Gap of an XYZ ferromagnet at its factorizing field on the honeycomb lattice with a site on every edge

Spins ½ sit on the honeycomb lattice with a site on every edge (each corner site has 3 neighbours; each edge site has 2 neighbours). H sums a term h over the bonds: P + (3/2)Q, where P projects on 3|↑↑⟩ − 4|↓↓⟩ and Q on the singlet. Bound the least nonzero level Δ in the limit of large tori.

All bounds are rounded outwards (lower ones down, upper ones up). The percentage width comes from the printed bounds.

In Pauli matrices, h = 5/8 − (123/200)XX′ − (27/200)YY′ − (1/8)ZZ′ − (7/100)(Z + Z′). The two uniform products of |↑⟩ ± (√3/2)|↓⟩ have zero energy, and overlap by 1/7 per site.

Upper bounds. Call one ground state's spin 0 and the orthogonal spin 1. Then h gives 01 the energy 123/100 and 11 the energy 1/25, with amplitude −27/100 for 01 ↔ 10 and −2√3/25 for 01 ↔ 11. Waves of a few flips become orthogonal to both ground states on large tori. One flip spread evenly over all sites costs 12/5 × 24/25 = 288/125. The normalized uniform waves of one flip on corner sites, one flip on edge sites and two on bonds have the matrix [[369/100,−27√6/100,−6/25], [−27√6/100,123/50,−2√6/25], [−6/25,−2√6/25,373/100]], whose lowest level gives Δ ≤ 2.13. The best one-flip Bloch wave found gives Δ ≤ 2.18. Bloch waves of all configurations within 1, 2 moves of one flip (11, 29 per cell, 0.02 s) give 2.13, 2.12, and 95.8% of the best one's weight is on single flips. Allowing up to 5 moves gains nothing in the first 3 digits.

Lower bounds come from H² ≥ γH. In H², products of disjoint bonds are ≥ 0, and adjacent ones obey {h,h′} ≥ −c(h + h′), with c set by the worse parity sector of three spins:
on ↓↑↑, ↑↓↑, ↑↑↓, ↓↓↓: h + h′ = [[111,−75,0,−48], [−75,150,−75,0], [0,−75,111,−48], [−48,0,−48,128]]/100, {h,h′} = [[5400,−8325,7929,−6672], [−8325,11250,−8325,7200], [7929,−8325,5400,−6672], [−6672,7200,−6672,8192]]/10000, c = 0.2278 ≤ 0.228
Also h ≤ h² ≤ (3/2)h. So each bond is left with γ = 1 − 3 × 0.228, and Δ ≥ 0.316.

Knabe's argument squares the star of bonds at each site, which counts each adjacent pair once and each h² twice. The star of 3 at corner sites has gap ≥ 1.071 (a root of 1250x³ − 8750x² + 18027x − 10809) and the star of 2 at edge sites has gap ≥ 0.981 (a root of 100x² − 361x + 258). Then each bond is left with γ = 1.071 + 0.981 − 3/2, and Δ ≥ 0.552.

A semidefinite program instead splits H² − γH, sharing out its nearby products and each P and Q among clusters so that every cluster's operator is ≥ 0:
clusters added | shapes so far | unknown weights | Δ ≥ | seconds
three connected sites | 2 | 4 | 0.654 | 0.02
a site with its neighbours and all their mutual bonds | 3 | 7 | 0.915 | 0.04
all connected sets of 4 | 4 | 16 | 0.964 | 0.04
all connected sets of 5 | 7 | 42 | 0.991 | 0.1
Without the products of disjoint bonds, the last row would give 0.940.

So 0.991 ≤ Δ ≤ 2.12, a width of 53% of the upper bound.